Sum-rule bounds on the polarizability of HGeF

HGeF lies in the yz plane, with z pointing from Ge to F and H on the +y side. It has Ge–H = 1.62 Å, Ge–F = 1.77 Å and ∠HGeF = 95°. Ĥ is the Coulomb Hamiltonian of 8 electrons (34 more are frozen) in 8 orbitals: 14a′² 5a″² 15a′² 16a′² of Hartree–Fock (RHF) in aug-cc-pVDZ, and the 4 virtual combinations spanning their coupled response to an electric field along z. Its rounded integrals define a finite-basis problem, not the continuum one. Energies are in Eh, with totals counted from E(RHF) = −2175.375 Eh. The Fock levels are 14a′ −0.626 (91% on F), 5a″ −0.612 (96% on F), 15a′ −0.552 (39% on Ge), 16a′ −0.362 (69% on Ge), v₁ 0.126, v₂ 0.279, v₃ 0.311 and v₄ 0.602. Percentages are uncertified weights of orbitals on atoms and, below, of vectors in excitations i → a of the RHF determinant (only the largest are listed).

ψ is the lowest of 924 ¹A′ states (in Cs). An excited state n, at ω above it, has strength s = |⟨n|Z|ψ⟩|², where Z sums the electrons' coordinates. Bound α_zz = 2Σs/ω in atomic units, from the sums m_k = Σsωᵏ, which are expectation values in ψ, and a sharp floor under ω. Bounds are rounded outwards. Widths are taken from the printed bounds; other table entries, intermediate steps and diagnostics use unrounded values.

Z takes ψ into 923 excited ¹A′ states, as 34% 15a′ → v₁, 19% 16a′ → v₂ and 18% 16a′ → v₁. The lowest (96% 16a′ → v₁) has ω ≥ Δ = 0.260. Both ψ and Δ come from an untimed diagonalization, and are then verified. The sums are m₀ = 6.56739, m₁ = 3.23552, m₂ = 1.74937 and m₃ = 1.07975. Putting every ω at Δ gives Unsöld's α_zz ≤ 2m₀/Δ = 13.135/0.260 ≈ 50.6. The mean is a₁ = m₁/m₀ = 0.49266, so by convexity α_zz ≥ 13.135/0.49266 ≈ 26.6. With the variance b₁² = m₂/m₀ − a₁² ≈ 0.02365, the worst case is a 2×2 matrix with elements a₁, b₁ and a* that has one level at Δ. That needs a* = 0.260 + 0.02365/(0.49266 − 0.260) ≈ 0.3617, so α_zz ≤ 13.135/(0.49266 − 0.02365/0.3617) ≈ 30.8. From m₃ the true element is a₂ ≈ 0.9100, and 13.135/(0.49266 − 0.02365/0.9100) ≈ 28.1 is a lower bound again. In general the sums through m_2k fix k Lanczos steps, and α_zz = 2m₀/(a₁ − b₁²/(a₂ − b₂²/…)). As the derivatives of 1/ω alternate in sign, this is too low when cut off after a_k (Gauss), and too high when closed by the a* that puts a pole at Δ (Radau):
k | a_k | b_k | a* | α_zz ≥ | ≤ | width/middle
1 | 0.4927 | 0.1538 | 0.3617 | 26.6 | 30.8 | 15%
2 | 0.9100 | 0.5448 | 0.8013 | 28.1 | 29.3 | 4.2%
3 | 1.473 | 0.6713 | 0.9310 | 28.59 | 28.94 | 1.2%
4 | 1.713 | 1.146 | 1.940 | 28.73 | 28.89 | 0.56%
5 | 2.999 | 1.503 | 2.393 | 28.805 | 28.868 | 0.22%
6 | 3.481 | 1.382 | 2.015 | 28.838 | 28.861 | 0.080%
7 | 3.404 | 1.777 | 2.532 | 28.8490 | 28.8587 | 0.034%
8 | 3.717 | 1.685 | 2.658 | 28.8540 | 28.8579 | 0.014%

The 8 steps take 8 ms. At k = 2, Gauss puts the rounded strengths 5.927 at 0.442 and 0.641 at 0.961, and Radau 1.171 at 0.260, 5.296 at 0.527 and 0.100 at 1.417. The uncertified spectrum's main lines are 0.641 at 0.260 (96% 16a′ → v₁), 1.30 at 0.435 (51% 14a′ → v₁) and 2.35 at 0.469 (59% 15a′ → v₁). Radau's pole at Δ gives 31% of its bound, and the real level 17% of α_zz. The upper side has 36% of the unrounded slack. The oscillator strengths sum to 2m₁ = 6.47, against 8 active electrons.

For comparison, coupled Hartree–Fock with all electrons and all of aug-cc-pVDZ gives α_zz = 31.0 (uncertified). At a frequency ν < 0.260, 2/ω becomes 1/(ω − ν) + 1/(ω + ν). At k = 8, the ν² coefficient of α_zz lies in [177.63, 178.45], and α_zz(ν) in:
ν | k = 1 | k = 2 | k = 8
0.078 | [27.3, 32.6] | [29.0, 30.7] | [29.995, 30.007]
0.16 | [29.8, 41.4] | [32.2, 36.9] | [34.82, 34.94]
0.23 | [34.0, 88.8] | [38.1, 66.5] | [50.9, 54.2]

Changing Ge–F from 1.77 Å, with new orbitals:
Ge–F | Δ | m₀ | a₁ | b₁ | α_zz at k = 1 | at k = 8
1.50 Å | 0.261 | 5.959 | 0.5257 | 0.191 | [22.6, 27.5] | [25.3454, 25.3492]
2.10 Å | 0.241 | 7.038 | 0.4149 | 0.160 | [33.9, 40.4] | [37.134, 37.149]
2.40 Å | 0.205 | 7.216 | 0.3290 | 0.169 | [43.8, 54.8] | [50.301, 50.334]
2.80 Å | 0.135 | 7.817 | 0.2400 | 0.168 | [65.1, 91.9] | [82.253, 82.320]

So α_zz rises at each step from 1.50 Å to 2.80 Å.